Raising a lower bound a few operators at a time: 6 electrons in 6 orbitals of triplet para-benzyne with its C6–H10 bond stretched to 1.25 Å

Triplet para-benzyne (C₆H₄, SMILES [c]1cc[c]cc1, with its heavy atoms numbered from the left), with its C6–H10 bond stretched from 1.08 to 1.25 Å. Bond lengths in Å: C4–C5, C1–C6 1.37; C5–C6 1.40. We keep 6 electrons in 6 delocalized ROHF/6-31G orbitals of the triplet, named by their main parts, and freeze the other 34. Filled in the mean field: 1 = σ(C6–H10), 2 = π(C4–C5–C6). Half filled: 3 = sp(C4) − sp(C1), 4 = sp(C4) + sp(C1). Empty: 5 = π*(C1–C6–C5), 6 = σ*(C6–H10).

Let a_p and b_p remove an up and a down electron from orbital p, and E_pq = a_p†a_q + b_p†b_q. Then H = Σ h_pq E_pq + ½ Σ (pq|rs) (E_pq E_rs − δ_qr E_ps) is defined by these rounded integrals, with h_pq = h_qp and (pq|rs) = (qp|rs) = (rs|pq). Any others are set to zero. That can drop small repulsion integrals, apart from their mean field, which we add to h. With that and the rounding, this H is only a model of the active space. Energies are in millihartree.
h11 = −2222, h22 = −1869, h33 = −1585, h44 = −1545, h55 = −1632, h66 = −1526, h13 = −7, h14 = −5, h16 = −180, h25 = 95, h34 = 1, h36 = 15, h46 = −36
(11|11) = 628, (11|22) = 274, (11|33) = 211, (11|44) = 220, (11|55) = 377, (11|66) = 604, (22|22) = 390, (22|33) = 271, (22|44) = 266, (22|55) = 344, (22|66) = 275, (33|33) = 399, (33|44) = 382, (33|55) = 282, (33|66) = 212, (44|44) = 369, (44|55) = 282, (44|66) = 221, (55|55) = 433, (55|66) = 380, (66|66) = 626
(12|12) = 7, (13|13) = 3, (14|14) = 7, (15|15) = 24, (16|16) = 160, (23|23) = 5, (24|24) = 5, (25|25) = 67, (26|26) = 5, (34|34) = 213, (35|35) = 8, (36|36) = 3, (45|45) = 7, (46|46) = 8, (56|56) = 19
(11|13) = 11, (11|14) = −38, (11|16) = 15, (11|25) = −72, (11|34) = −47, (11|36) = −3, (11|46) = 27, (22|13) = 4, (22|14) = 6, (22|16) = 54, (22|25) = 36, (22|34) = 48, (22|36) = −6, (22|46) = −2, (33|13) = −6, (33|14) = 17, (33|16) = 31, (33|34) = 5, (33|36) = 4, (33|46) = −21, (44|13) = −6, (44|14) = 15, (44|16) = 29, (44|34) = −5, (44|36) = 5, (44|46) = −19, (55|13) = −3, (55|16) = 95, (55|25) = −38, (55|34) = −55, (55|36) = 3, (55|46) = −4, (66|13) = 9, (66|14) = −36, (66|25) = −73, (66|34) = −47, (66|36) = −5, (66|46) = 30
(12|15) = −13, (12|26) = 5, (12|35) = −2, (12|56) = −10, (13|14) = −3, (13|16) = −4, (13|25) = 2, (13|34) = 17, (13|46) = 2, (14|16) = 14, (14|25) = 4, (14|46) = −5, (15|26) = −10, (15|35) = 4, (15|56) = 19, (16|25) = −28, (16|34) = −6, (16|36) = 5, (16|46) = −19, (23|24) = 4, (25|34) = 33, (25|36) = −2, (25|46) = −2, (26|56) = −10, (34|36) = −20, (34|46) = 6, (35|45) = −6, (35|56) = 4, (36|46) = −3, (45|56) = −2

E₀ is the lowest energy of this finite-basis H for N↑ = 4 up and N↓ = 2 down electrons. Write u_p = a_p†a_p and d_p = b_p†b_p for the occupations. ⟨H⟩ is linear in the moments, the expectation values of normal-ordered products, which make up the reduced density matrices (RDMs). As H is real, we can take the state to be real, so that a product and its adjoint have the same moment. Minimizing ⟨H⟩ over all values of the moments that meet a chosen set of necessary conditions is a semidefinite program, and gives a lower bound (the variational 2-RDM method, or bootstrap).

The N-representability conditions that we impose are:
- Sum rules: ⟨(N↑ − 4)X⟩ = ⟨(N↓ − 2)X⟩ = 0, where X is 1, a_p†a_q or b_p†b_q.
- Box bounds: a product of occupations has a moment between 0 and 1, and any other moment is within ±0.5.
- ⟨A†A⟩ ≥ 0 for each single operator A that is a product of one or two creators or annihilators.
- The square O†O has ⟨O†O⟩ ≥ 0 for every real combination O of the operators in a chosen basis, so that their moment matrix ⟨A†B⟩ is positive semidefinite. It has a block for each way of changing N↑ and N↓: a†a (with b†b and 1), a†b, b†a, aa, ba, bb, a†a†, a†b†, b†b†, a, b, a† and b†. Complete blocks give the P (pair), Q (hole pair) and G (particle–hole) conditions.

This H is small enough to diagonalize, so we do that first. To make a trial state, we take the main kets of the exact lowest state, and optimize and round their amplitudes. This trial state, which we don't normalize, gives an upper bound. In its kets, pq creates the singlet pair a_p†b_q† + a_q†b_p†, pp creates a_p†b_p†, and a lone p creates a_p†.
ψ = 200|11 22 3 4⟩ − 23|22 66 3 4⟩ − 14|11 55 3 4⟩ − 3|11 25 3 4⟩ − 3|12 56 3 4⟩ + 3|22 44 3 6⟩ − 3|22 55 3 4⟩ + 3|22 66 1 3⟩ + 2|16 25 3 4⟩ + 2|55 66 3 4⟩
Its energy is U ≈ −7152.396, and its correlation energy, counted from its first ket, is 25. The orbitals hold 1.97, 1.99, 1.00, 1.00, 0.01 and 0.03 electrons. By the gap we mean U minus the lower bound, and by a gain or loss a rise or fall of the lower bound. We also solve with complete blocks beforehand, and use that bound and E₀ to judge our progress and decide when to stop.

We start with the operators that come nearest to annihilating ψ, those whose ⟨A†A⟩ in ψ is under 0.3 times its average over all states with this number and spin:
Block a†a: all but the constant, u1, u2, u3, u4, a5†a1, a5†a2, a5†a3, a5†a4, a6†a1, a6†a2, a6†a3, a6†a4, d1, d2, b3†b1, b3†b2, b4†b1, b4†b2, b5†b1, b5†b2, b6†b1 and b6†b2
Block a†b: all but a5†b1, a5†b2, a6†b1 and a6†b2
Block b†a: all but b3†a1, b3†a2, b3†a3, b3†a4, b4†a1, b4†a2, b4†a3, b4†a4, b5†a1, b5†a2, b5†a3, b5†a4, b6†a1, b6†a2, b6†a3 and b6†a4
Block aa: all but a2a1, a3a1, a4a1, a3a2, a4a2 and a4a3
Block ba: all but b1a1, b2a1, b1a2, b2a2, b1a3, b2a3, b1a4 and b2a4
Block bb: all but b2b1
Block a†a†: all but a5†a6†
Block a†b†: all but a5†b3†, a5†b4†, a5†b5†, a5†b6†, a6†b3†, a6†b4†, a6†b5† and a6†b6†
Block b†b†: all but b3†b4†, b3†b5†, b3†b6†, b4†b5†, b4†b6† and b5†b6†
Block a: a5, a6
Block b: all but b1 and b2
Block a†: all but a5† and a6†
Block b†: b1†, b2†
The bound is then −7575.

At each step we look for single operators or small groups that would rule out the current minimizer, and shortlist them, mainly by cheap estimates that use ψ. We try each candidate by solving again, and keep the one that raises the bound most per operator. Those that we show or work through are picked afterwards: the winner, and a sample that favours large gains and violations. Choices are made before rounding, and ties or very near ties are broken arbitrarily. Gains, losses and computed bounds follow from the rounded gaps, so a very small gain or loss shows as zero. Moments, matrix entries, weights and other diagnostics are each rounded from unrounded values, so they can disagree in the last digits, or show as zero when small. Numbers are computed in floating point unless they are called proved. Proved bounds are rounded outwards, and the windows between them come from the printed numbers, as do percentages. By the minimizer we mean the optimal moments, taken near their analytic centre if they aren't unique.

In tables, O combines the new operators, and perhaps some already in the basis, so that its square has a negative average at the minimizer.

Steps 1 to 7, showing only what we keep:
step | gap | add | O | ⟨O†O⟩ | in ψ | gain
1 | 423 | a6†b1 | a6†b1 + 0.8 a1†b3 − 0.8 a1†b4 − 0.8 a3†b6 + 0.8 a4†b6 | −2.2 | 0.94 | 194
2 | 228.6 | a5†a2 | b1†b4 + b2†b5 + 0.7 a5†a2 | −0.93 | 0.39 | 102.4
3 | 126.2 | b5†b2 | b1†b3 + b1†b4 + 0.8 b5†b2 | −1.0 | 0.64 | 51.8
4 | 74.4 | b1a1 | b5a5 + 0.4 b1a1 | −0.25 | 0.15 | 32.9
5 | 41.5 | b6†b2 | a2†a6 + 0.4 b6†b2 | −0.25 | 0.16 | 13.3
6 | 28.21 | b6†b1 | a1†a6 − a2†a5 + 0.3 b6†b1 − 0.2 b5†b2 | −0.10 | 0.037 | 8.99
7 | 19.22 | a5†b5† | a3†b1† + 0.4 a5†b5† | −0.24 | 0.16 | 6.16

The dual solution is a certificate: it writes ⟨H⟩ as the bound plus nonnegative terms, such as weighted squares. A term's slack is its value in ψ, so the slacks add up to the gap and show where the bound, or ψ, falls short. In a tight certificate, an operator's square can therefore have a large weight only if the operator nearly annihilates ψ. A certificate's split into squares isn't unique, so squares that we quote in different places can come from different splits. If a square averages to −v at the minimizer, forcing it up to zero should raise the bound by about kv²/2, where k is its stiffness. A new operator often gains more than that, since it allows other squares too. One extra solve gives the stiffness of every square: 1/k = gᵀ(∇²Φ)⁻¹g, where g is the gradient of that average with respect to the independent moments, and Φ = −μ Σ log det is the interior-point solver's barrier, summed over the blocks and scalar inequalities, at the central path's point with μ = gap/200.

Step 8. The gap is 13.06. We try 31 candidates, and show 7.
(a) The minimizer has ⟨d2⟩ = 0.970 (0.994 in ψ), ⟨u1d3⟩ = 0.0105 (0.000 in ψ), ⟨u6d3⟩ = 0.0098 (0.000 in ψ), ⟨u1⟩ = 0.975, ⟨u6⟩ = 0.027, ⟨d3⟩ = 0.0107, ⟨u1u6⟩ = 0.0017, ⟨u1d2⟩ = 0.9686, ⟨u6d2⟩ = 0.0101 and ⟨d2d3⟩ = 0.0002. For O = d3 − 0.9 u1 + 0.9 d2 − 0.6 u6,
⟨O†O⟩ = ⟨d3⟩ + 0.81⟨u1⟩ + 0.81⟨d2⟩ + 0.36⟨u6⟩ − 1.8⟨u1d3⟩ + 1.8⟨d2d3⟩ − 1.2⟨u6d3⟩ − 1.62⟨u1d2⟩ + 1.08⟨u1u6⟩ − 1.08⟨u6d2⟩ = 1.5959 (diagonal) − 1.6085 (cross terms) = −0.0126, against 0.0059 in ψ.
Adding u1 and d2 would give the enlarged matrix the lowest eigenvalue −0.016, whose eigenvector's square has stiffness 13000, which suggests a gain of 1.7. They gain 5.51, and separately they gain 0.24 and 0.49.
(b) The minimizer has ⟨u1d1⟩ = 0.949 (0.98 in ψ), ⟨d1⟩ = 0.974, ⟨d6⟩ = 0.02, ⟨u6d6⟩ = 0.02 and ⟨a1†b1†b6a6⟩ = −0.145. For O = a1†b1† + 0.1 a6†b6†,
⟨O†O⟩ = [1 − ⟨u1⟩ − ⟨d1⟩ + ⟨u1d1⟩] + 0.01[1 − ⟨u6⟩ − ⟨d6⟩ + ⟨u6d6⟩] + 0.2⟨a1†b1†b6a6⟩ = 0.0000 + 0.0097 − 0.0290 = −0.0193, against 0.0007 in ψ.
Adding a6†b6† would give eigenvalue −0.022 and stiffness 28000, so we expect 6.8. It gains 5.25.
Gains from other candidates: u3 → 0.36; a6†a1 → 2.00; d2 → 0.49; a5†b2 → 1.68; b5†a2 and b6†a1 → 0.29.
We keep a6†b6†, which puts a pair into σ*(C6–H10). To see why a1†b1† and a6†b6† go together, note that a1†b1†|22 66 3 4⟩ = a6†b6†|11 22 3 4⟩. These kets have amplitudes −23 and 200 in ψ, so they cancel in a1†b1† + 0.12 a6†b6†. Its square averages to 0.00048 in ψ, against 0.013 for a1†b1† alone. The new certificate has a6†b6† in the square of a1†b1† − 0.13 a1†b6† + 0.13 a6†b6† + 0.12 a4†b4† + …, with weight 345, and its cross terms with a6†b6† supply 88 of the coefficient 320 of ⟨a1†b1†b6a6⟩ in ⟨H⟩.

Step 9. The gap is 7.81. We try 29 candidates, and show 7.
Slack in each block or other part of the certificate, leaving out any that rounds to zero: a†a 3.9, a†b 1.3, ba 0.9, bb 0.2, a†a† 0.3, a†b† 1.2.
Terms with most slack, taking at most one from each block: the square of a1†a6 − 0.69 b2†b5 − 0.59 a2†a5 + 0.3 b1†b6 + … with weight 215 has 1.8; the square of a2†b5 − 0.95 a2†b2 − 0.93 a1†b6 + 0.93 a4†b6 + … with weight 51 has 0.7.
(a) The minimizer has ⟨a2†b1†b5a6⟩ = 0.06 (0.01 in ψ; coefficient −20 in ⟨H⟩, counting every term with this moment) and ⟨a2†b2†b5a5⟩ = −0.089 (−0.070 in ψ; coefficient 134 in ⟨H⟩). For A = a2†b5, B = a5†b2 and C = a6†b1,
⟨A†A⟩ = ⟨d5⟩ − ⟨u2d5⟩ = 0.0058
⟨A†B⟩ = −⟨a2†b2†b5a5⟩ = 0.089, ⟨B†B⟩ = ⟨d2⟩ − ⟨u5d2⟩ = 0.96
⟨A†C⟩ = −⟨a2†b1†b5a6⟩ = −0.057, ⟨B†C⟩ = −⟨a5†b1†b2a6⟩ = 0.00, ⟨C†C⟩ = ⟨d1⟩ − ⟨u6d1⟩ = 0.98
So O = A − 0.1B + 0.06C has ⟨O†O⟩ = −0.0057, against 0.0029 in ψ.
Adding a5†b2 would give eigenvalue −0.014 and stiffness 2300, so we expect 0.23. It gains 1.54.
(b) The minimizer has ⟨a1†b2†b5a6⟩ = 0.049 (0.025 in ψ; coefficient −56 in ⟨H⟩) and ⟨a2†b1†b6a5⟩ = 0.048 (0.025 in ψ; coefficient −56 in ⟨H⟩). For A = b2†b5, B = b1†b6, C = a6†a1 and D = a5†a2,
⟨A†A⟩ = ⟨d5⟩ − ⟨d2d5⟩ = 0.0088
⟨A†B⟩ = −⟨b1†b5†b6b2⟩ = −0.0029, ⟨B†B⟩ = ⟨d6⟩ − ⟨d1d6⟩ = 0.016
⟨A†C⟩ = ⟨a1†b2†b5a6⟩ = 0.049, ⟨B†C⟩ = ⟨a1†b1†b6a6⟩ = −0.121, ⟨C†C⟩ = ⟨u1⟩ − ⟨u1u6⟩ = 0.98
⟨A†D⟩ = ⟨a2†b2†b5a5⟩ = −0.089, ⟨B†D⟩ = ⟨a2†b1†b6a5⟩ = 0.048, ⟨C†D⟩ = −⟨a1†a5†a6a2⟩ = −0.01, ⟨D†D⟩ = ⟨u2⟩ − ⟨u2u5⟩ = 0.98
So O = A − 0.9B − 0.2C + 0.1D has ⟨O†O⟩ = −0.013, against 0.0058 in ψ.
Adding a6†a1 would give eigenvalue −0.011 and stiffness 13000, so we expect 0.79. It gains 1.77.
Gains from other candidates: b5†a2 and b6†a1 → 1.06; b2a1 → 0.42; b2a2 and b1a3 → 0.79; b1a4 → 0.24; a5†b6† and a6†b5† → 1.08.
We keep a6†a1, which moves an electron from σ(C6–H10) to σ*(C6–H10). Note that b1†b6|22 66 3 4⟩ = a6†a1|11 22 3 4⟩. These kets have amplitudes −23 and 200 in ψ, so they cancel in b1†b6 + 0.12 a6†a1. Its square averages to 0.0010 in ψ, against 0.014 for b1†b6 alone.

Step 10. The gap is 6.04. We try 30 candidates, and show 9.
(a) The minimizer has ⟨a1†b2†b6a5⟩ = 0.09 (0.01 in ψ; coefficient −20 in ⟨H⟩) and ⟨u5d2⟩ = 0.014 (0.001 in ψ). For A = b2†a5, B = b5†a2 and C = b6†a1,
⟨A†A⟩ = ⟨u5⟩ − ⟨u5d2⟩ = 0.006
⟨A†B⟩ = −⟨a2†b2†b5a5⟩ = 0.088, ⟨B†B⟩ = ⟨u2⟩ − ⟨u2d5⟩ = 0.99
⟨A†C⟩ = −⟨a1†b2†b6a5⟩ = −0.088, ⟨B†C⟩ = −⟨a1†b5†b6a2⟩ = −0.01, ⟨C†C⟩ = ⟨u1⟩ − ⟨u1d6⟩ = 0.98
So O = A − 0.1B + 0.1C has ⟨O†O⟩ = −0.0093, against 0.0080 in ψ.
Adding b5†a2 and b6†a1 would give eigenvalue −0.022 and stiffness 3500, so we expect 0.85. They gain 1.40, and separately they gain 0.22 and 0.59.
(b) The minimizer has ⟨a1†b2†b6a5⟩ = 0.09 (0.01 in ψ; coefficient −20 in ⟨H⟩) and ⟨a2†b1†b5a6⟩ = 0.06 (0.01 in ψ; coefficient −20 in ⟨H⟩). For A = a1†b6, B = a2†b5, C = a5†b2 and D = a6†b1,
⟨A†A⟩ = ⟨d6⟩ − ⟨u1d6⟩ = 0.015
⟨A†B⟩ = −⟨a1†b5†b6a2⟩ = −0.007, ⟨B†B⟩ = ⟨d5⟩ − ⟨u2d5⟩ = 0.006
⟨A†C⟩ = −⟨a1†b2†b6a5⟩ = −0.088, ⟨B†C⟩ = −⟨a2†b2†b5a5⟩ = 0.088, ⟨C†C⟩ = ⟨d2⟩ − ⟨u5d2⟩ = 0.97
⟨A†D⟩ = −⟨a1†b1†b6a6⟩ = 0.118, ⟨B†D⟩ = −⟨a2†b1†b5a6⟩ = −0.060, ⟨C†D⟩ = −⟨a5†b1†b2a6⟩ = 0.00, ⟨D†D⟩ = ⟨d1⟩ − ⟨u6d1⟩ = 0.98
So O = A − 0.9B + 0.2C − 0.2D has ⟨O†O⟩ = −0.025, against 0.020 in ψ.
Adding a5†b2 would give eigenvalue −0.016 and stiffness 2000, so we expect 0.26. It gains 1.71.
Gains from other candidates: u4 → 0.16; a6†a2 → 0.16; d1 and d2 → 1.40; b5†b1 → 0.32; b6†a1 → 0.59; b1a4 → 0.37; a5†b6† → 0.54.
We keep a5†b2, which moves an electron from π(C4–C5–C6) to π*(C1–C6–C5) and flips its spin. Note that a2†b5|11 55 3 4⟩ = −a5†b2|11 22 3 4⟩. These kets have amplitudes −14 and 200 in ψ, so they cancel in a2†b5 − 0.07 a5†b2. Its square averages to 0.00023 in ψ, against 0.0051 for a2†b5 alone. The new certificate has a5†b2 in the square of a2†b5 − 0.73 a1†b6 − 0.19 a5†b5 − 0.11 a5†b2 + …, with weight 121, and its cross terms with a5†b2 supply all of the coefficient −20 of ⟨a1†b2†b6a5⟩ in ⟨H⟩.

Step 11. The gap is 4.33. We try 30 candidates, and show 7.
Terms with most slack: the square of b6†b5 + 0.85 a2†a1 − 0.62 b1†b2 − 0.56 a5†a6 + … with weight 71 has 0.6; the square of b6a1 + 0.69 b1a6 − 0.67 b6a6 + 0.3 b4a1 + … with weight 174 has 0.38; the square of a1†b6 − 0.86 a4†b6 + 0.63 a1†b4 − 0.46 a2†b5 + … with weight 109 has 0.29.
The off-diagonal moments that lower the minimizer's energy most, relative to ψ, are ⟨b1†b6⟩ = 0.006 (−0.001 in ψ; coefficient −360 in ⟨H⟩), ⟨b2†b5⟩ = −0.024 (−0.014 in ψ; coefficient 190 in ⟨H⟩), ⟨a2†b2†b5a5⟩ = −0.082 (−0.070 in ψ; coefficient 134 in ⟨H⟩) and ⟨a2†a5⟩ = −0.019 (−0.014 in ψ; coefficient 190 in ⟨H⟩).
add | lowest eigenvector of the enlarged matrix | eigenvalue −v | eigenvector's square in ψ | k | kv²/2 | gain
u2, d1 | 0.5 u2 − 0.5 d1 + 0.3 a2†a5 + 0.3 d5 + … | −0.0081 | 0.0011 | 18000 | 0.59 | 1.28
u4 | 0.7 b2†b5 + 0.5 a2†a5 + 0.4 b1†b4 + 0.04 u4 + … | −0.0012 | 0.0010 | 57000 | 0.04 | 0.17
a5†b1 | 0.6 a3†b5 − 0.5 a2†b6 + 0.4 a4†b5 − 0.07 a5†b1 + … | −0.0042 | 0.0024 | 14000 | 0.12 | 0.35
a6†b2 | 0.9 a1†b5 + 0.2 a4†b5 + 0.2 a2†b6 + 0.04 a6†b2 + … | −0.00094 | 0.00056 | 20000 | 0.01 | 0.05
b5†a2, b6†a1 | 0.8 b2†a5 − 0.5 b1†a6 − 0.1 b2†a2 + 0.09 b6†a1 + … | −0.0085 | 0.00060 | 6500 | 0.23 | 0.49
b1a4 | 0.8 b6a6 + 0.4 b4a6 − 0.3 b1a6 − 0.04 b1a4 + … | −0.0012 | 0.00089 | 83000 | 0.06 | 0.24
a6†b4† | 0.8 a1†b1† − 0.4 a6†b1† + 0.4 a3†b1† + 0.04 a6†b4† + … | −0.0016 | 0.0014 | 46000 | 0.06 | 0.31
We keep u2 and d1. Note that d1|11 22 3 4⟩ = u2|11 22 3 4⟩. So this ket of ψ is annihilated by d1 − u2. Its square averages to 0.019 in ψ, against 1.0 for d1 alone. The new certificate has u2 in the square of a2†a5 + 0.9 b2†b5 + 0.85 u2 − 0.83 d1 + …, with weight 120.

Step 12. The gap is 3.05. We try 28 candidates, and show 12.
Terms with most slack: the square of b6†b5 + 0.95 a2†a1 − 0.58 b5†b6 − 0.57 b1†b2 + … with weight 51 has 0.5; the square of b6a1 + 0.44 b1a6 + 0.34 b4a1 − 0.27 b6a4 + … with weight 247 has 0.40; the square of a1†b1† + 0.19 a2†b2† + 0.19 a3†b1† + 0.13 a4†b6† + … with weight 321 has 0.30.
(a) The minimizer has ⟨a5†b1†b2a6⟩ = −0.003 (0.003 in ψ; coefficient −20 in ⟨H⟩) and ⟨u5d2⟩ = 0.0040 (0.0012 in ψ). For A = b2†a5, B = b1†a6 and C = b5†a2,
⟨A†A⟩ = ⟨u5⟩ − ⟨u5d2⟩ = 0.00646
⟨A†B⟩ = −⟨a5†b1†b2a6⟩ = 0.0026, ⟨B†B⟩ = ⟨u6⟩ − ⟨u6d1⟩ = 0.015
⟨A†C⟩ = −⟨a2†b2†b5a5⟩ = 0.0769, ⟨B†C⟩ = −⟨a2†b1†b5a6⟩ = −0.023, ⟨C†C⟩ = ⟨u2⟩ − ⟨u2d5⟩ = 0.99
So O = A − 0.3B − 0.08C has ⟨O†O⟩ = −0.00082, against 0.0025 in ψ.
Adding b5†a2 would give eigenvalue −0.0018 and stiffness 9000, so we expect 0.01. It gains 0.03.
(b) The minimizer has ⟨a1†b1†b5a5⟩ = −0.034 (−0.015 in ψ; coefficient 48 in ⟨H⟩) and ⟨a1†b1†b4a6⟩ = −0.031 (−0.015 in ψ; coefficient 28 in ⟨H⟩). For A = a1†b1†, B = a6†b6†, C = a5†b5† and D = a6†b4†,
⟨A†A⟩ = 1 − ⟨u1⟩ − ⟨d1⟩ + ⟨u1d1⟩ = 0.01415
⟨A†B⟩ = ⟨a1†b1†b6a6⟩ = −0.1128, ⟨B†B⟩ = 1 − ⟨u6⟩ − ⟨d6⟩ + ⟨u6d6⟩ = 0.983
⟨A†C⟩ = ⟨a1†b1†b5a5⟩ = −0.034, ⟨B†C⟩ = ⟨a5†b5†b6a6⟩ = 0.00, ⟨C†C⟩ = 1 − ⟨u5⟩ − ⟨d5⟩ + ⟨u5d5⟩ = 0.99
⟨A†D⟩ = ⟨a1†b1†b4a6⟩ = −0.031, ⟨B†D⟩ = −⟨b4†b6⟩ + ⟨u6b4†b6⟩ = 0.00, ⟨C†D⟩ = ⟨a5†b5†b4a6⟩ = 0.00, ⟨D†D⟩ = 1 − ⟨u6⟩ − ⟨d4⟩ + ⟨u6d4⟩ = 0.98
So O = A + 0.11B + 0.03C + 0.03D has ⟨O†O⟩ = −0.00090, against 0.00051 in ψ.
Adding a6†b4† would give eigenvalue −0.0013 and stiffness 61000, so we expect 0.05. It gains 0.28.
Gains from other candidates: d2 → 0.09; b4†b1 → 0.24; a5†b1 → 0.24; a6†b2 → 0.06; b5†a2 and b6†a1 → 0.21; b6†a1 → 0.05; b1a2 → 0.02; b1a3 → 0.04; b1a4 → 0.16; a5†b6† → 0.03.
We keep a6†b4†, which puts a pair into sp(C4) + sp(C1) and σ*(C6–H10).

Step 13. The gap is 2.768. We try 29 candidates, and show 8.
Slack by part: a†a 1.03, a†b 0.44, ba 0.61, bb 0.13, a†a† 0.17, a†b† 0.39.
Off the diagonal, the energy is lowered most by ⟨a2†b2†b5a5⟩ = −0.076 (−0.070 in ψ; coefficient 134 in ⟨H⟩), ⟨d2a1†a6⟩ = −0.007 (0.000 in ψ; coefficient 108 in ⟨H⟩), ⟨a1†b1†b5a5⟩ = −0.030 (−0.015 in ψ; coefficient 48 in ⟨H⟩) and ⟨u2a1†a6⟩ = −0.008 (0.000 in ψ; coefficient 98 in ⟨H⟩).
add | eigenvector | −v | in ψ | k | kv²/2 | gain
d2 | 0.5 a2†a5 + 0.4 d2 + 0.3 d4 + 0.3 d5 + … | −0.00067 | 0.00044 | 84000 | 0.019 | 0.094
b5†b1 | 0.7 a1†a5 − 0.5 a2†a6 + 0.4 a3†a5 + 0.05 b5†b1 + … | −0.0017 | 0.0013 | 21000 | 0.030 | 0.091
a5†b1 | 0.6 a2†b6 − 0.5 a1†b5 − 0.5 a3†b5 + 0.05 a5†b1 + … | −0.0026 | 0.0011 | 36000 | 0.12 | 0.232
b5†a2, b6†a1 | 0.7 b2†a5 − 0.6 b1†a6 + 0.2 b6†a6 + 0.1 b6†a1 + … | −0.0081 | 0.00043 | 6500 | 0.21 | 0.264
b6†a1 | 0.7 b1†a6 − 0.6 b2†a5 − 0.2 b6†a6 − 0.1 b6†a1 + … | −0.0039 | 0.0027 | 8000 | 0.061 | 0.096
b2a1 | 0.8 b5a6 + 0.5 b6a5 + 0.3 b1a5 − 0.04 b2a1 + … | −0.0016 | 0.0011 | 38000 | 0.049 | 0.047
b2a1, b1a2 | 0.7 b5a6 + 0.6 b6a5 + 0.2 b1a5 − 0.09 b4a5 + … | −0.0028 | 0.00073 | 27000 | 0.11 | 0.136
a5†b6†, a6†b5† | 0.8 a1†b2† + 0.6 a2†b1† + 0.2 a3†b2† + 0.2 a4†b2† + … | −0.0028 | 0.00085 | 28000 | 0.11 | 0.192
We keep a5†b1, which moves an electron from σ(C6–H10) to π*(C1–C6–C5) and flips its spin.

Step 14. The gap is 2.536. We try 27 candidates, and show 9.
(a) The minimizer has ⟨a1†b2†b6a5⟩ = 0.029 (0.015 in ψ; coefficient −20 in ⟨H⟩) and ⟨a1†b2†b5a6⟩ = 0.035 (0.025 in ψ; coefficient −56 in ⟨H⟩). For A = a1†b2†, B = a6†b5† and C = a5†b6†,
⟨A†A⟩ = 1 − ⟨u1⟩ − ⟨d2⟩ + ⟨u1d2⟩ = 0.00175
⟨A†B⟩ = ⟨a1†b2†b5a6⟩ = 0.0346, ⟨B†B⟩ = 1 − ⟨u6⟩ − ⟨d5⟩ + ⟨u6d5⟩ = 0.98
⟨A†C⟩ = ⟨a1†b2†b6a5⟩ = 0.0287, ⟨B†C⟩ = ⟨a5†b6†b5a6⟩ = 0.00, ⟨C†C⟩ = 1 − ⟨u5⟩ − ⟨d6⟩ + ⟨u5d6⟩ = 0.98
So O = A − 0.04B − 0.03C has ⟨O†O⟩ = −0.00029, against 0.00051 in ψ.
Adding a5†b6† and a6†b5† would give eigenvalue −0.0014 and stiffness 30000, so we expect 0.029. They gain 0.071, and separately they gain 0.002 and 0.003.
(b) The minimizer has ⟨a4†b1†b6a6⟩ = 0.0260 (0.015 in ψ; coefficient −38 in ⟨H⟩), ⟨a1†b1†b5a5⟩ = −0.0265 (−0.015 in ψ; coefficient 48 in ⟨H⟩), ⟨u1d1⟩ = 0.984, ⟨u4d1⟩ = 0.98, ⟨u5d5⟩ = 0.007, ⟨u6d6⟩ = 0.01322, ⟨d1a1†a4⟩ = 0.000, ⟨a1†b1†b6a6⟩ = −0.1126, ⟨a4†b1†b5a5⟩ = −0.003 and ⟨a5†b5†b6a6⟩ = 0.0018. For O = b6a6 + 0.2 b5a5 + 0.12 b1a1 − 0.03 b1a4,
⟨O†O⟩ = ⟨u6d6⟩ + 0.04⟨u5d5⟩ + 0.0144⟨u1d1⟩ + 0.0009⟨u4d1⟩ + 0.4⟨a5†b5†b6a6⟩ + 0.24⟨a1†b1†b6a6⟩ − 0.06⟨a4†b1†b6a6⟩ + 0.048⟨a1†b1†b5a5⟩ − 0.012⟨a4†b1†b5a5⟩ − 0.0072⟨d1a1†a4⟩ = 0.02855 (diagonal) − 0.02910 (cross terms) = −0.00055, against 0.00043 in ψ.
Adding b1a4 would give eigenvalue −0.00080 and stiffness 170000, so we expect 0.054. It gains 0.148.
Gains from other candidates: u3 → 0.089; a5†a1 → 0.059; a6†a4 → 0.130; d2 → 0.071; b5†a2 and b6†a1 → 0.220; b6†a1 → 0.091; b2a1 → 0.036.
We keep b1a4, which takes a pair from σ(C6–H10) and sp(C4) + sp(C1).

Step 15. The gap is 2.388. We try 27 candidates, and show 9.
add | eigenvector | −v | in ψ | k | kv²/2 | gain
1 | 0.5 d1 − 0.4 a2†a5 + 0.3 a4†a6 − 0.5 + … | −0.00038 | 0.00025 | 180000 | 0.013 | 0.066
u3 | 0.5 d1 − 0.5 u3 − 0.3 a2†a5 + 0.3 d6 + … | −0.00049 | 0.00030 | 72000 | 0.009 | 0.077
a5†a1 | 0.6 b2†b6 − 0.6 b1†b5 − 0.2 b2†b4 − 0.04 a5†a1 + … | −0.0013 | 0.0014 | 27000 | 0.023 | 0.068
b4†b1 | 0.7 a1†a6 + 0.4 b2†b5 − 0.4 a4†a6 + 0.025 b4†b1 + … | −0.00054 | 0.00047 | 110000 | 0.016 | 0.109
b5†a2, b6†a1 | 0.7 b2†a5 − 0.6 b1†a6 + 0.2 b6†a6 + 0.09 b6†a1 + … | −0.0075 | 0.00039 | 7100 | 0.20 | 0.267
b6†a1 | 0.7 b1†a6 − 0.6 b2†a5 − 0.3 b5†a5 − 0.1 b6†a1 + … | −0.0038 | 0.0024 | 9200 | 0.066 | 0.106
b2a1 | 0.8 b5a6 + 0.5 b6a5 + 0.4 b1a5 − 0.04 b2a1 + … | −0.0013 | 0.0013 | 52000 | 0.044 | 0.047
b2a2 | 0.7 b5a5 + 0.5 b6a6 − 0.4 b4a6 + 0.06 b2a2 + … | −0.0016 | 0.00026 | 260 | <0.001 | 0.062
a5†b6†, a6†b5† | 0.8 a1†b2† + 0.5 a2†b1† + 0.2 a3†b2† + 0.1 a4†b2† + … | −0.0014 | 0.00071 | 28000 | 0.027 | 0.084
We keep b5†a2 and b6†a1. Note that b2†a5|11 55 3 4⟩ = −b5†a2|11 22 3 4⟩. These kets have amplitudes −14 and 200 in ψ, so they cancel in b2†a5 − 0.07 b5†a2. Its square averages to 0.00023 in ψ, against 0.0051 for b2†a5 alone. The new certificate has b5†a2 in the square of b2†a5 − 0.46 b1†a6 + 0.22 b1†a1 − 0.08 b5†a2 + …, with weight 61, and its cross terms with b5†a2 supply −4.7 of the coefficient −20 of ⟨a2†b1†b5a6⟩ in ⟨H⟩.

Step 16. The gap is 2.121. We try 29 candidates.
Terms with most slack: the square of a2†a1 + 0.99 b6†b5 + 0.95 a6†a5 + 0.95 b2†b1 + … with weight 28 has 0.31; the square of b6a1 + 0.59 b1a6 − 0.41 b6a6 − 0.35 b5a2 + … with weight 176 has 0.28; the square of a1†a6† + 0.13 a3†a6† + 0.11 a2†a5† + 0.05 a4†a6† + … with weight 271 has 0.13.
As a check, we then solve for each operator not yet in block a†a, with these gains: the constant → 0.077; u1 → 0.040; u3 → 0.083; u4 → 0.092; a5†a1 → 0.051; a5†a3 → 0.002; a5†a4 → 0.002; a6†a2 → 0.002; a6†a3 → 0.036; a6†a4 → 0.091; d2 → 0.077; b3†b1 → 0.033; b3†b2 → 0.001; b4†b1 → 0.115; b4†b2 → 0.000; b5†b1 → 0.030.
And for each not yet in block a†b: a6†b2 → 0.056.
And for each not yet in block b†a: b3†a1 → 0.000; b3†a2 → 0.000; b3†a3 → 0.001; b3†a4 → 0.000; b4†a1 → 0.002; b4†a2 → 0.000; b4†a3 → 0.001; b4†a4 → 0.000; b5†a1 → 0.000; b5†a3 → 0.000; b5†a4 → 0.000; b6†a2 → 0.000; b6†a3 → 0.000; b6†a4 → 0.008.
And for each not yet in block ba: b2a1 → 0.047; b1a2 → 0.002; b2a2 → 0.046; b1a3 → 0.025; b2a3 → 0.000; b2a4 → 0.000.
And for each not yet in block bb: b2b1 → 0.003.
And for each not yet in block a†a†: a5†a6† → 0.025.
And for each not yet in block a†b†: a5†b3† → 0.000; a5†b4† → 0.000; a5†b6† → 0.000; a6†b3† → 0.024; a6†b5† → 0.002.
The best of these is also the best of our candidates. We keep b4†b1, which moves an electron from σ(C6–H10) to sp(C4) + sp(C1).

Step 17. The gap is 2.006. We try 29 candidates, and show 7.
Off the diagonal, the energy is lowered most by ⟨a2†b2†b5a5⟩ = −0.077 (−0.070 in ψ; coefficient 134 in ⟨H⟩), ⟨d2a1†a6⟩ = −0.007 (0.000 in ψ; coefficient 108 in ⟨H⟩) and ⟨u2a1†a6⟩ = −0.008 (0.000 in ψ; coefficient 98 in ⟨H⟩).
add | eigenvector | −v | in ψ | k | kv²/2 | gain
u3 | 0.6 d1 − 0.5 u3 + 0.3 d6 + 0.3 u6 + … | −0.00050 | 0.00031 | 77000 | 0.010 | 0.081
u4 | 0.6 d1 − 0.5 u4 + 0.3 d6 − 0.3 a2†a5 + … | −0.00055 | 0.00028 | 71000 | 0.011 | 0.086
a6†a4 | 0.6 b1†b6 + 0.5 a2†a5 + 0.4 b1†b4 − 0.03 a6†a4 + … | −0.00066 | 0.00056 | 61000 | 0.013 | 0.083
b2a1 | 0.8 b5a6 + 0.4 b6a5 + 0.3 b1a5 − 0.04 b2a1 + … | −0.0011 | 0.0010 | 57000 | 0.034 | 0.033
b2a2 | 0.7 b5a5 − 0.5 b4a6 + 0.4 b6a6 + 0.06 b2a2 + … | −0.0013 | 0.00028 | 190 | <0.001 | 0.046
a5†a6† | 0.8 a2†a4† + 0.6 a2†a3† − 0.3 a1†a2† − 0.018 a5†a6† + … | −0.00030 | 0.00024 | 140000 | 0.006 | 0.029
a5†b6†, a6†b5† | 0.8 a1†b2† + 0.4 a2†b1† + 0.2 a4†b2† + 0.2 a3†b2† + … | −0.00088 | 0.00033 | 25000 | 0.010 | 0.034
We keep u4, which counts the up electrons in sp(C4) + sp(C1). The new certificate has u4 in the square of d1 − 0.89 a2†a5 + 0.82 d6 − 0.55 u4 + …, with weight 113.

Step 18. The gap is 1.920. We try 29 candidates, and show 10.
Slack by part: a†a 0.71, a†b 0.37, b†a 0.02, ba 0.44, bb 0.09, a†a† 0.18, a†b† 0.11.
add | eigenvector | −v | in ψ | k | kv²/2 | gain
a5†a4 | 0.6 a2†a6 + 0.5 b2†b6 − 0.4 b2†b4 + 0.01 a5†a4 + … | −0.000068 | 0.00038 | 41000 | <0.001 | 0.002
a6†a4 | 0.6 b1†b6 + 0.6 a2†a5 + 0.3 b1†b4 − 0.03 a6†a4 + … | −0.00061 | 0.00047 | 90000 | 0.017 | 0.088
b3†b1 | 0.5 a4†a6 − 0.5 a1†a6 + 0.4 a2†a5 + 0.017 b3†b1 + … | −0.00026 | 0.00046 | 93000 | 0.003 | 0.037
b5†b1 | 0.8 a1†a5 − 0.4 a2†a6 + 0.2 a3†a5 + 0.03 b5†b1 + … | −0.00051 | 0.00038 | 40000 | 0.005 | 0.026
b2a1 | 0.8 b5a6 + 0.4 b6a5 + 0.3 b1a5 − 0.04 b2a1 + … | −0.00095 | 0.00093 | 48000 | 0.022 | 0.025
b1a2 | 0.7 b5a6 + 0.4 b6a5 − 0.3 b3a2 − 0.02 b1a2 + … | −0.00019 | 0.0011 | 57000 | 0.001 | 0.001
b2a2 | 0.7 b5a5 − 0.4 b4a6 + 0.4 b6a6 + 0.06 b2a2 + … | −0.0012 | 0.00022 | 450 | <0.001 | 0.051
a5†a6† | 0.8 a2†a4† + 0.5 a2†a3† − 0.3 a1†a2† − 0.019 a5†a6† + … | −0.00032 | 0.00024 | 150000 | 0.008 | 0.031
a5†b6†, a6†b5† | 0.9 a1†b2† + 0.4 a2†b1† + 0.2 a3†b2† + 0.09 a4†b2† + … | −0.00067 | 0.00026 | 27000 | 0.006 | 0.022
a6†b3† | 0.7 a1†b1† − 0.5 a4†b1† + 0.3 a3†b1† − 0.014 a6†b3† + … | −0.00017 | 0.00042 | 85000 | 0.001 | 0.027
We keep a6†a4, which moves an electron from sp(C4) + sp(C1) to σ*(C6–H10).

With 20 operators added, the bound is −7154.228 and the gap is 1.832. We stop here, because little is left to gain in this way.

To judge what completing one block would gain, we can add up kv²/2 over the negative eigenvectors that it would have at the last minimizer:
block | lowest eigenvalue | Σ kv²/2 | gain
a†a | −0.0010 | 0.048 | 0.304
a†b | −0.00068 | 0.001 | 0.043
b†a | −0.00046 | 0.004 | 0.017
aa | 0.0001 | 0 | 0.000
ba | −0.0014 | 0.053 | 0.169
bb | −0.000018 | <0.001 | 0.001
a†a† | −0.00022 | 0.005 | 0.020
a†b† | −0.00073 | 0.008 | 0.064
b†b† | 0.0005 | 0 | 0.000
Completing every block, which gives all of P, Q and G, would leave a gap of 1.383. Adding the T1 and T2 conditions as well, ⟨O†O + OO†⟩ ≥ 0 for every cubic O, would leave 0.346.

The sum-of-squares certificate for the conditions that we chose, rounded to rational numbers and verified in exact arithmetic, proves E₀ ≥ −7154.228. These are some of its main squares:
weight | operator | slack
376 | a1†b1† + 0.12 a2†b2† + 0.12 a6†b6† − 0.08 a2†b5† + … | 0.07
327 | a1†a6 + 0.76 b1†b6 − 0.18 a2†a5 + 0.16 u5 + … | 0.11
284 | a2†b5 − 0.14 a2†b2 − 0.11 a1†b6 + 0.1 a5†b5 + … | 0.04
271 | b6a6 + 0.21 b5a5 + 0.15 b4a6 − 0.15 b4a1 + … | 0.07
197 | a2†a5 − 0.54 d6 − 0.53 d1 + 0.46 b2†b5 + … | 0.10
118 | b2†b5 − 0.41 d6 − 0.39 d1 − 0.38 b1†b6 + … | 0.04
Since a1†b1† puts an electron into the nearly full σ(C6–H10), it nearly annihilates ψ, and its square averages to only 0.013 there.

With the trial state, we have proved −7154.228 ≤ E₀ ≤ −7152.395, a window of 1.833, or 7.3% of ψ's correlation energy. Our earlier diagonalization gave E₀ ≈ −7152.741, so the lower bound is off by 1.487 and the upper by 0.346.